Delsarte–Yudin bounds for 24 particles on a circle with the attractive–repulsive power law r⁴ − 2r³

N = 24 classical particles lie on the unit circle in ℝ², and r is the chord between two. The energy E sums r⁴ − 2r³ over all 276 pairs, and E₀ is its minimum. Particles may coincide.

Bounds, including those on the energy's second difference in N, are rounded outwards (lower ones down, upper ones up). Gaps and the slack on the trial come from the printed bounds.

Write r⁴ − 2r³ as f(t), with t = x·y = 1 − r²/2. For a pair at the angle θ put P_k(t) = cos kθ. By the addition theorem, each structure factor S_k = 1 + (1/12) Σ_pairs P_k(t) is a sum of squares. For h = Σ c_k P_k,
E = 288 c₀ − 12 h(1) + Σ_pairs (f − h) + 12 Σ_(k≥1) c_k S_k,
so E₀ ≥ 288 c₀ − 12 h(1) if h ≤ f and c₁, c₂, … ≥ 0. Numerically f = −0.791 + 0.149 P₁ + 0.836 P₂ − 0.129 P₃ − 0.0353 P₄ − 0.0136 P₅ − 0.00633 P₆ + … The negative P₃ term rules out h = f.

Linear programs find h, and interval arithmetic proves h ≤ f. The dual optimum (uncertified) gives a particle w partners at each contact point t, and its first negative S_k shows the least degree worth trying next.
degree | t (w) with w ≥ 0.01 | f(t) | lower bound | next S_k ≤ −0.002 (k ≤ 30) | seconds
1 | −0.043 (23) | −1.674 | −463 | S₂ = −22 | 0.02
2 | −0.5 (16), 1 (7) | −1.392, 0 | −267.322531 | – | 0.03

The best of 300 descents puts the particles on 3 sites, to within r = 0.02: 3 sites holding 8. Pairs of sites lie at t = −1/2 (×3). Its S_k start 0, 0, 24, 0, 0, 24. Its verified energy gives −267.322531 ≤ E₀ ≤ −267.322530. Random positions average −218.21, so the correlation energy (the amount that the upper bound saves) is 49.11. Relative to the correlation energy, the gap is 398% at degree 1 and under 0.0001% at 2.

A short certificate is exactly
h = −0.92821 + 0.0829 P₁ + 0.8453 P₂,
with h ≤ f proved on 22 subintervals. It has h(1) = −0.00001 against f(1) = 0, so E₀ ≥ −267.32436. Its slack on the trial is 0.00183. From unrounded values, the S_k supply under 0.1% of that. The table shares out the rest, assigning the trial's pairs to the nearest local minimum of f − h.
t | P₁, P₂ | f | h | pairs | share of slack
−0.5 | −0.5, −0.5 | −1.39230 | −1.39231 | 192 | 54.1%
1 | 1, 1 | 0 | −0.00001 | 84 | 45.9%

The same h gives E₀ ≥ −0.464105N² + 0.000005N for every N.
N | lower | trial's sites × occupancy | upper
22 | −224.627 | 1×8 + 2×7 | −224.403
23 | −245.512 | 2×8 + 1×7 | −245.300
24 | −267.32436 | 3×8 | −267.322530
25 | −290.066 | 1×9 + 2×8 | −289.842
26 | −313.735 | 2×9 + 1×8 | −313.522
With the best bounds for 24, this puts E₀(25) − 2E₀(24) + E₀(23) between −0.94 and −0.49.

Must particles come close? If all pairs have r ≥ r₀, h ≤ f is only needed there, and degree 30 gives E ≥ −267.2366 for r₀ = 0.02. That exceeds the upper bound, so every ground state has a pair with r < 0.02.